An exotic atom with one τ⁻, one p̄ and two π⁻ around a charge 8

One τ⁻, one p̄ and two π⁻, with masses rounded to 13, 6.7 and 1, move in the continuum around a fixed point charge, with Coulomb forces alone: H = Σ (pᵢ²/(2mᵢ) − 8/rᵢ) + Σ 1/rᵢⱼ. The π⁻ are bosons. Bound the lowest energy E.

Final and intermediate bounds are rounded outwards (lower ones down, upper ones up). Gaps come from the printed bounds.

1. No repulsion. The 1s orbitals have exponents 104, 53.6 and 8 and energies −416, −214.4 and −32, so E ≥ −416 − 214.4 − 2·32 = −694.4.

2. Pair projections. By Cauchy–Schwarz, 1/rᵢⱼ is at least 1/⟨rᵢⱼ⟩ times the projector on both being in 1s. For 1s exponents a and b, ⟨r⟩ = 3/(2a) + 3/(2b) − (3a² + 7ab + 3b²)/(2(a + b)³). With lengths in units of 1/8:
τ⁻p̄: ⟨r⟩ = 3/26 + 3/13.4 − (3·13² + 7·13·6.7 + 3·6.7²)/(2·19.7³) ≤ 0.2575, and 8/0.2575 ≥ 31.067
τ⁻π⁻: ⟨r⟩ = 3/26 + 3/2 − (3·13² + 7·13 + 3·1²)/(2·14³) ≤ 1.506, and 8/1.506 ≥ 5.312
p̄π⁻: ⟨r⟩ = 3/13.4 + 3/2 − (3·6.7² + 7·6.7 + 3·1²)/(2·7.7³) ≤ 1.522, and 8/1.522 ≥ 5.256
π⁻π⁻: ⟨r⟩ = 35/16 ≤ 2.188, and 8/2.188 ≥ 3.656
Leaving 1s costs at least 312 for τ⁻, 160.8 for p̄ and 24 for π⁻. The projectors commute, so it's enough to list the extra energy by how many of each species stay in 1s:
(1, 1, 2): 31.067 + 2·5.312 + 2·5.256 + 3.656 = 55.859
(1, 1, 1): 24 + 31.067 + 5.312 + 5.256 = 65.635
(1, 1, 0): 2·24 + 31.067 = 79.067
(1, 0, 2): 160.8 + 2·5.312 + 3.656 = 175.08
(0, 1, 2): 312 + 2·5.256 + 3.656 = 326.168
In all other cases the excitations alone cost more than the first row. The least is at (1, 1, 2), so E ≥ −694.4 + 55.859 ≥ −638.55.

3. A trial state. The orbital e^(−ar) has ⟨p²⟩ = a² and ⟨1/r⟩ = a, and repels e^(−br) by ab(a² + 3ab + b²)/(a + b)³. Use e^(−103r) for τ⁻, e^(−50r) for p̄ and e^(−6r) for π⁻.
τ⁻: 103²/26 − 8·103 ≤ −415.96
p̄: 50²/13.4 − 8·50 ≤ −213.43
π⁻: 6²/2 − 8·6 = −30
τ⁻p̄: ⟨1/r⟩ = 103·50·(103² + 3·103·50 + 50²)/153³ ≤ 41.066
τ⁻π⁻: ⟨1/r⟩ = 103·6·(103² + 3·103·6 + 6²)/109³ ≤ 5.965
p̄π⁻: ⟨1/r⟩ = 50·6·(50² + 3·50·6 + 6²)/56³ ≤ 5.870
π⁻π⁻: ⟨1/r⟩ = 5·6/8 = 3.75
E ≤ −415.96 − 213.43 − 2·30 + 41.066 + 2·5.965 + 2·5.870 + 3.75 ≤ −620.90.

Result: −638.55 ≤ E ≤ −620.90. The gap is 24.0% of the trial energy's rise above step 1, 73.5. The trial orbitals correspond to charges of about 7.92 for τ⁻, 7.46 for p̄ and 6.00 for π⁻.

Second case. One τ⁻, one p̄ and two π⁻, with masses rounded to 13, 6.7 and 1, move in the continuum around a fixed point charge, with Coulomb forces alone: H = Σ (pᵢ²/(2mᵢ) − 10/rᵢ) + Σ 1/rᵢⱼ.

1. No repulsion. The 1s orbitals have exponents 130, 67 and 10 and energies −650, −335 and −50, so E ≥ −650 − 335 − 2·50 = −1085.

2. Pair projections. With lengths in units of 1/10:
τ⁻p̄: ⟨r⟩ = 3/26 + 3/13.4 − (3·13² + 7·13·6.7 + 3·6.7²)/(2·19.7³) ≤ 0.2575, and 10/0.2575 ≥ 38.83
τ⁻π⁻: ⟨r⟩ = 3/26 + 3/2 − (3·13² + 7·13 + 3·1²)/(2·14³) ≤ 1.506, and 10/1.506 ≥ 6.64
p̄π⁻: ⟨r⟩ = 3/13.4 + 3/2 − (3·6.7² + 7·6.7 + 3·1²)/(2·7.7³) ≤ 1.522, and 10/1.522 ≥ 6.57
π⁻π⁻: ⟨r⟩ = 35/16 ≤ 2.188, and 10/2.188 ≥ 4.57
Leaving 1s costs at least 487.5 for τ⁻, 251.2 for p̄ and 37.5 for π⁻.
(1, 1, 2): 38.83 + 2·6.64 + 2·6.57 + 4.57 = 69.82
(1, 1, 1): 37.5 + 38.83 + 6.64 + 6.57 = 89.54
(1, 0, 2): 251.2 + 2·6.64 + 4.57 = 269.05
(0, 1, 2): 487.5 + 2·6.57 + 4.57 = 505.21
In all other cases the excitations alone cost more than the first row. The least is at (1, 1, 2), so E ≥ −1085 + 69.82 ≥ −1015.2.

3. A trial state. Use e^(−130r) for τ⁻, e^(−63r) for p̄ and e^(−8r) for π⁻.
τ⁻: 130²/26 − 10·130 = −650
p̄: 63²/13.4 − 10·63 ≤ −333.8
π⁻: 8²/2 − 10·8 = −48
τ⁻p̄: ⟨1/r⟩ = 130·63·(130² + 3·130·63 + 63²)/193³ ≤ 51.77
τ⁻π⁻: ⟨1/r⟩ = 130·8·(130² + 3·130·8 + 8²)/138³ ≤ 7.95
p̄π⁻: ⟨1/r⟩ = 63·8·(63² + 3·63·8 + 8²)/71³ ≤ 7.81
π⁻π⁻: ⟨1/r⟩ = 5·8/8 = 5
E ≤ −650 − 333.8 − 2·48 + 51.77 + 2·7.95 + 2·7.81 + 5 ≤ −991.5.

Result: −1015.2 ≤ E ≤ −991.5. The gap is 25.3% of the trial energy's rise above step 1, 93.5. The trial orbitals correspond to charges of about 10.0 for τ⁻, 9.40 for p̄ and 8.00 for π⁻.

Third case. One τ⁻, one p̄ and two π⁻, with masses rounded to 13, 6.7 and 1, move in the continuum around a fixed point charge, with Coulomb forces alone: H = Σ (pᵢ²/(2mᵢ) − 12/rᵢ) + Σ 1/rᵢⱼ.

1. No repulsion. The 1s orbitals have exponents 156, 80.4 and 12 and energies −936, −482.4 and −72, so E ≥ −936 − 482.4 − 2·72 = −1562.4.

2. Pair projections. With lengths in units of 1/12:
τ⁻p̄: ⟨r⟩ = 3/26 + 3/13.4 − (3·13² + 7·13·6.7 + 3·6.7²)/(2·19.7³) ≤ 0.2575, and 12/0.2575 ≥ 46.60
τ⁻π⁻: ⟨r⟩ = 3/26 + 3/2 − (3·13² + 7·13 + 3·1²)/(2·14³) ≤ 1.506, and 12/1.506 ≥ 7.96
p̄π⁻: ⟨r⟩ = 3/13.4 + 3/2 − (3·6.7² + 7·6.7 + 3·1²)/(2·7.7³) ≤ 1.522, and 12/1.522 ≥ 7.88
π⁻π⁻: ⟨r⟩ = 35/16 ≤ 2.188, and 12/2.188 ≥ 5.48
Leaving 1s costs at least 702 for τ⁻, 361.8 for p̄ and 54 for π⁻.
(1, 1, 2): 46.60 + 2·7.96 + 2·7.88 + 5.48 = 83.76
(1, 1, 1): 54 + 46.60 + 7.96 + 7.88 = 116.44
(1, 0, 2): 361.8 + 2·7.96 + 5.48 = 383.2
(0, 1, 2): 702 + 2·7.88 + 5.48 = 723.24
In all other cases the excitations alone cost more than the first row. The least is at (1, 1, 2), so E ≥ −1562.4 + 83.76 ≥ −1478.7.

3. A trial state. Use e^(−155r) for τ⁻, e^(−76r) for p̄ and e^(−10r) for π⁻.
τ⁻: 155²/26 − 12·155 ≤ −935.9
p̄: 76²/13.4 − 12·76 ≤ −480.9
π⁻: 10²/2 − 12·10 = −70
τ⁻p̄: ⟨1/r⟩ = 155·76·(155² + 3·155·76 + 76²)/231³ ≤ 62.26
τ⁻π⁻: ⟨1/r⟩ = 155·10·(155² + 3·155·10 + 10²)/165³ ≤ 9.93
p̄π⁻: ⟨1/r⟩ = 76·10·(76² + 3·76·10 + 10²)/86³ ≤ 9.75
π⁻π⁻: ⟨1/r⟩ = 5·10/8 = 6.25
E ≤ −935.9 − 480.9 − 2·70 + 62.26 + 2·9.93 + 2·9.75 + 6.25 ≤ −1448.9.

Result: −1478.7 ≤ E ≤ −1448.9. The gap is 26.3% of the trial energy's rise above step 1, 113.5. The trial orbitals correspond to charges of about 11.9 for τ⁻, 11.3 for p̄ and 10.0 for π⁻.